Three-spin clusters in a Heisenberg magnet on an open ladder of three rungs

Site i has spin sᵢ and spin vector Sᵢ (ħ = 1). Enclose the lowest eigenvalue E₀ of
  (a) H = 4S₁·S₂ + 5S₁·S₃ + 3S₂·S₄ + 5S₃·S₄ + 3S₃·S₅ + 5S₄·S₆ + 4S₅·S₆, with all spins 1/2
  (b) H = S₁·S₂ + S₁·S₃ + S₂·S₄ + S₃·S₄ + S₃·S₅ + S₄·S₆ + S₅·S₆, with all spins 1/2

Bounds are rounded outwards (lower ones down, upper ones up). Percentages come from the rounded numbers as printed.

(a) Giving each term its own lowest eigenvalue, E₀ ≥ −87/4. On the doublets of three spins ½, the swaps 2Sᵢ·Sⱼ + ½ act as reflections in mirrors 60° apart. So a cluster with couplings u, v, w has the levels −(u + v + w)/4 ± R/2, with R² = u² + v² + w² − uv − uw − vw, and a quartet at (u + v + w)/4. Split H into these parts:
  (7/2)S₁·S₂ + (7/2)S₁·S₃ has R² = 49/4 + 49/4 − 49/4 = 49/4, minimum −7/2
  (1/2)S₁·S₂ + (1/2)S₂·S₄ has R² = 1/4 + 1/4 − 1/4 = 1/4, minimum −1/2
  (3/2)S₁·S₃ + (3/2)S₃·S₅ has R² = 9/4 + 9/4 − 9/4 = 9/4, minimum −3/2
  (5/2)S₂·S₄ + (5/2)S₃·S₄ has R² = 25/4 + 25/4 − 25/4 = 25/4, minimum −5/2
  (5/2)S₃·S₄ + (5/2)S₄·S₆ has R² = 25/4, minimum −5/2
  (3/2)S₃·S₅ + (3/2)S₅·S₆ has R² = 9/4, minimum −3/2
  (5/2)S₄·S₆ + (5/2)S₅·S₆ has R² = 25/4, minimum −5/2
The shared terms add up: 7/2 + 1/2 = 4 for S₁·S₂; 7/2 + 3/2 = 5 for S₁·S₃; 1/2 + 5/2 = 3 for S₂·S₄; 3/2 + 3/2 = 3 for S₃·S₅; 5/2 + 5/2 = 5 for S₃·S₄, S₄·S₆; 3/2 + 5/2 = 4 for S₅·S₆. So E₀ ≥ −29/2 = −14.5.

For an upper bound, take 3a + 3b + 3c − d, where a = (1,2)(3,4)(5,6), b = (1,2)(3,5)(4,6), c = (1,3)(2,4)(5,6), d = (1,5)(2,6)(3,4) are products of singlets (↑↓ − ↓↑)/√2. Between two of them, Sᵢ·Sⱼ is −3/4 or 3/4 times the overlap if their bonds link i to j in an odd or even number of steps, and otherwise 0. So
  ⟨a|H|a⟩ = (3/4)(−4 − 5 − 4) = −39/4
  ⟨a|b⟩ = 1/2, ⟨a|H|b⟩ = (3/8)(−4 − 5 − 3 − 5 − 4) = −63/8
  ⟨a|c⟩ = 1/2, ⟨a|H|c⟩ = (3/8)(−4 − 5 − 3 − 5 − 4) = −63/8
  ⟨a|d⟩ = 1/2, ⟨a|H|d⟩ = (3/8)(−4 − 5 − 4) = −39/8
  ⟨b|H|b⟩ = (3/4)(−4 − 3 − 5) = −9
  ⟨b|c⟩ = 1/4, ⟨b|H|c⟩ = (3/16)(−4 − 5 − 3 − 5 − 3 − 5 − 4) = −87/16
  ⟨b|d⟩ = 1/4, ⟨b|H|d⟩ = (3/16)(−4 + 5 + 3 − 5 − 3 − 5 − 4) = −39/16
  ⟨c|H|c⟩ = (3/4)(−5 − 3 − 4) = −9
  ⟨c|d⟩ = 1/4, ⟨c|H|d⟩ = (3/16)(−4 − 5 − 3 − 5 + 3 + 5 − 4) = −39/16
  ⟨d|H|d⟩ = (3/4)(−5) = −15/4
and ⟨H⟩ = [9·(−39/4) + 18·(−63/8) + 18·(−63/8) − 6·(−39/8) + 9·(−9) + 18·(−87/16) − 6·(−39/16) + 9·(−9) − 6·(−39/16) − 15/4]/[9 + 18·(1/2) + 18·(1/2) − 6·(1/2) + 9 + 18·(1/4) − 6·(1/4) + 9 − 6·(1/4) + 1] = −4611/356 ≤ −12.9522.

Hence −14.5 ≤ E₀ ≤ −12.9522, a gap of 12% of the trial energy's depth below the spectrum's mean (at 0). Numerically (uncertified) E₀ ≈ −12.9994, so the lower bound has 97% of the slack.

(b) Term by term, E₀ ≥ −21/4. Split H into these parts:
  S₁·S₂ + S₁·S₃ has R² = 1 + 1 − 1 = 1, minimum −1
  (1/2)S₂·S₄ + (1/2)S₃·S₄ has R² = 1/4, minimum −1/2
  (1/2)S₂·S₄ + (1/2)S₄·S₆ has R² = 1/4, minimum −1/2
  (1/2)S₃·S₄ + (1/2)S₄·S₆ has R² = 1/4, minimum −1/2
  S₃·S₅ + S₅·S₆ has R² = 1, minimum −1
Here 1/2 + 1/2 = 1 for S₂·S₄, S₃·S₄, S₄·S₆. So E₀ ≥ −7/2 = −3.5.

For an upper bound, take 3a + 3b + 3c − d, where a = (1,2)(3,4)(5,6), b = (1,2)(3,5)(4,6), c = (1,3)(2,4)(5,6), d = (1,5)(2,6)(3,4). So
  ⟨a|H|a⟩ = (3/4)(−1 − 1 − 1) = −9/4
  ⟨a|b⟩ = 1/2, ⟨a|H|b⟩ = (3/8)(−1 − 1 − 1 − 1 − 1) = −15/8
  ⟨a|c⟩ = 1/2, ⟨a|H|c⟩ = (3/8)(−1 − 1 − 1 − 1 − 1) = −15/8
  ⟨a|d⟩ = 1/2, ⟨a|H|d⟩ = (3/8)(−1 − 1 − 1) = −9/8
  ⟨b|H|b⟩ = (3/4)(−1 − 1 − 1) = −9/4
  ⟨b|c⟩ = 1/4, ⟨b|H|c⟩ = (3/16)(−1 − 1 − 1 − 1 − 1 − 1 − 1) = −21/16
  ⟨b|d⟩ = 1/4, ⟨b|H|d⟩ = (3/16)(−1 + 1 + 1 − 1 − 1 − 1 − 1) = −9/16
  ⟨c|H|c⟩ = (3/4)(−1 − 1 − 1) = −9/4
  ⟨c|d⟩ = 1/4, ⟨c|H|d⟩ = (3/16)(−1 − 1 − 1 − 1 + 1 + 1 − 1) = −9/16
  ⟨d|H|d⟩ = (3/4)(−1) = −3/4
and ⟨H⟩ = [9·(−9/4) + 18·(−15/8) + 18·(−15/8) − 6·(−9/8) + 9·(−9/4) + 18·(−21/16) − 6·(−9/16) + 9·(−9/4) − 6·(−9/16) − 3/4]/[9 + 18·(1/2) + 18·(1/2) − 6·(1/2) + 9 + 18·(1/4) − 6·(1/4) + 9 − 6·(1/4) + 1] = −1113/356 ≤ −3.1264.

Hence −3.5 ≤ E₀ ≤ −3.1264, a gap of 12% of the trial energy's depth below the spectrum's mean (at 0). Numerically E₀ ≈ −3.1294, so the lower bound has over 99% of the slack.